Ising model on the hexagonal lattice of chains: how to share the energy among clusters

The infinite hexagonal lattice of chains consists of the integer points (x, y, z), with metric R² = 3x² + 3xy + 3y² + 2z². Each site has a spin σ = ±1, and H = Σ J σᵢσⱼ − Σ h σᵢ, counting each pair once, with couplings labelled by symmetry class.

class | R² | example | pairs per site
1 | 2 | (0,0,0) to (0,0,1) | 1
2 | 3 | (0,0,0) to (1,0,0) | 3
3 | 5 | (0,0,0) to (1,0,1) | 6

Bound the ground-state energy per site, E₀, for (J₁, J₂, J₃, h) = (5, 1, 1, 21), (5, 3, −1, 10) and (3, 2, 1, 8).

With spatial averages M = ⟨σ⟩ and C = ⟨σᵢσⱼ⟩, the energy per site is E = J₁C₁ + 3J₂C₂ + 6J₃C₃ − hM. If a cluster's energy ε averages to E over its symmetry images, then E₀ ≥ min ε. Equal shares divide each coefficient by the number of such terms in the cluster. Optimized shares, from a linear program, move weight between terms that are congruent under the lattice's symmetries. Consistent marginals also allow differences of congruent products that are not in H, which average to zero too. Every bound is checked exactly on all states. The clusters need not be nested, and a site's letter also stands for its value.

sites | cluster | terms in M, C₁, C₂, C₃ | states up to symmetry
6 | a (0,0,0), b (1,0,0), c (0,1,0), d (0,0,1), e (1,0,1), f (0,1,1) | 6, 3, 6, 6 | 13
9 | a (0,0,−1), b (0,−1,0), c (1,−1,0), d (−1,0,0), e (0,0,0), f (1,0,0), g (−1,1,0), k (0,1,0), l (0,0,1) | 9, 2, 12, 12 | 78
10 | a (0,0,0), b (1,0,0), c (2,0,0), d (0,1,0), e (1,1,0), f (0,0,1), g (1,0,1), k (2,0,1), l (0,1,1), m (1,1,1) | 10, 5, 14, 14 | 288
14 | a (1,0,0), b (2,0,0), c (0,1,0), d (1,1,0), e (2,1,0), f (0,2,0), g (1,2,0), k (1,0,1), l (2,0,1), m (0,1,1), o (1,1,1), p (2,1,1), r (0,2,1), s (1,2,1) | 14, 7, 24, 24 | 904

The 6-site cluster can be checked by hand. The table below lists its states up to symmetry, with their sums of the terms in M, C₁, C₂, C₃, and their energies.
For (5, 1, 1, 21), equal shares for (M, C₁, C₂, C₃) are (−7/2, 5/3, 1/2, 1), which gives ε₁ ≥ −29/3.
For (5, 3, −1, 10), equal shares are (−5/3, 5/3, 3/2, −1), which gives ε₂ ≥ −10.
For (3, 2, 1, 8), equal shares are (−4/3, 1, 1, 1), which gives ε₃ ≥ −11/3.

abcdef | sums of its terms | 6ε₁ | 6ε₂ | 3ε₃
++++++ | 6, 3, 6, 6 | −42 | −12 | 21
+++++− | 4, 1, 2, 2 | −56 | −24 | −1
++++−− | 2, −1, 2, −2 | −58 | 0 | −11
+++−−− | 0, −3, 6, −6 | −48 | 60 | −9
++−++− | 2, 3, −2, −2 | −30 | 4 | −11
++−+−+ | 2, −1, −2, 2 | −46 | −60 | −11
++−+−− | 0, 1, −2, −2 | −8 | 4 | −9
++−−−+ | 0, −3, −2, 2 | −24 | −60 | −9
++−−−− | −2, −1, 2, −2 | 26 | 40 | 5
+−−+−− | −2, 3, −2, −2 | 54 | 44 | 5
+−−−+− | −2, −1, −2, 2 | 38 | −20 | 5
+−−−−− | −4, 1, 2, 2 | 112 | 56 | 31
−−−−−− | −6, 3, 6, 6 | 210 | 108 | 69

For (5, 1, 1, 21), take σ = −1 only where 2x − 2y + 3z ≡ 0, 2 mod 6 (6-site cell). Its moments (M, C₁, C₂, C₃) are (1/3, −1/3, 1/3, −1/3), so E₀ ≤ −29/3. The table gives a lowest state of each cluster under equal shares, and its lower bounds. Gaps, in brackets, are relative to the ordering energy (a uniformly random configuration’s energy minus this one’s), 29/3. Consistent marginals gain nothing over optimized shares on these clusters. An entry “same” repeats the bound to its left.

sites | lowest state | equal | optimized
6 | ++++−− | −29/3 | same
9 | −+++++++− | −59/3 (103%) | −21/2 (8.6%)
10 | ++++++−++− | −376/35 (11%) | −29/3
14 | ++++++++−−−++− | −293/28 (8.3%) | −29/3

So E₀ = −29/3. On 9 sites equal shares pick −+++++++−, which, averaged over the cluster's symmetries, gives ⟨b⟩ = 1 but ⟨a⟩ = −1, although these are congruent.

For (5, 3, −1, 10), take σ = −1 only where y + z ≡ 0 mod 2 (2-site cell). Its moments are (0, −1, −1/3, 1/3), so E₀ ≤ −10. Gaps, in brackets, are relative to the ordering energy, 10. Consistent marginals gain nothing over optimized shares on these clusters.

sites | lowest state | equal | optimized
6 | ++−+−+ | −10 | same
9 | ++++−++++ | −169/9 (88%) | −10
10 | ++−−++−++− | −80/7 (14%) | −10
14 | +−−+++−−+++−−+ | −25/2 (25%) | −10

So E₀ = −10. On 9 sites equal shares pick ++++−++++, which gives ⟨e⟩ = −1 but ⟨a⟩ = 1.

For (3, 2, 1, 8), take σ = −1 only where x − y − z ≡ 0 mod 3 (3-site cell). Its moments are (1/3, −1/3, −1/3, 1/3), so E₀ ≤ −11/3. Gaps, in brackets, are relative to the ordering energy, 11/3. Consistent marginals gain nothing over optimized shares on these clusters.

sites | lowest state | equal | optimized
6 | ++++−− | −11/3 | same
9 | −+++++++− | −67/9 (103%) | −29/5 (58%)
10 | +−++++−++− | −169/35 (32%) | −11/3
14 | +++−++++−−−++− | −34/7 (32%) | −11/3

So E₀ = −11/3.

The linear programs for the two largest clusters took 0.2 s on 10 sites and 0.4 s on 14 sites.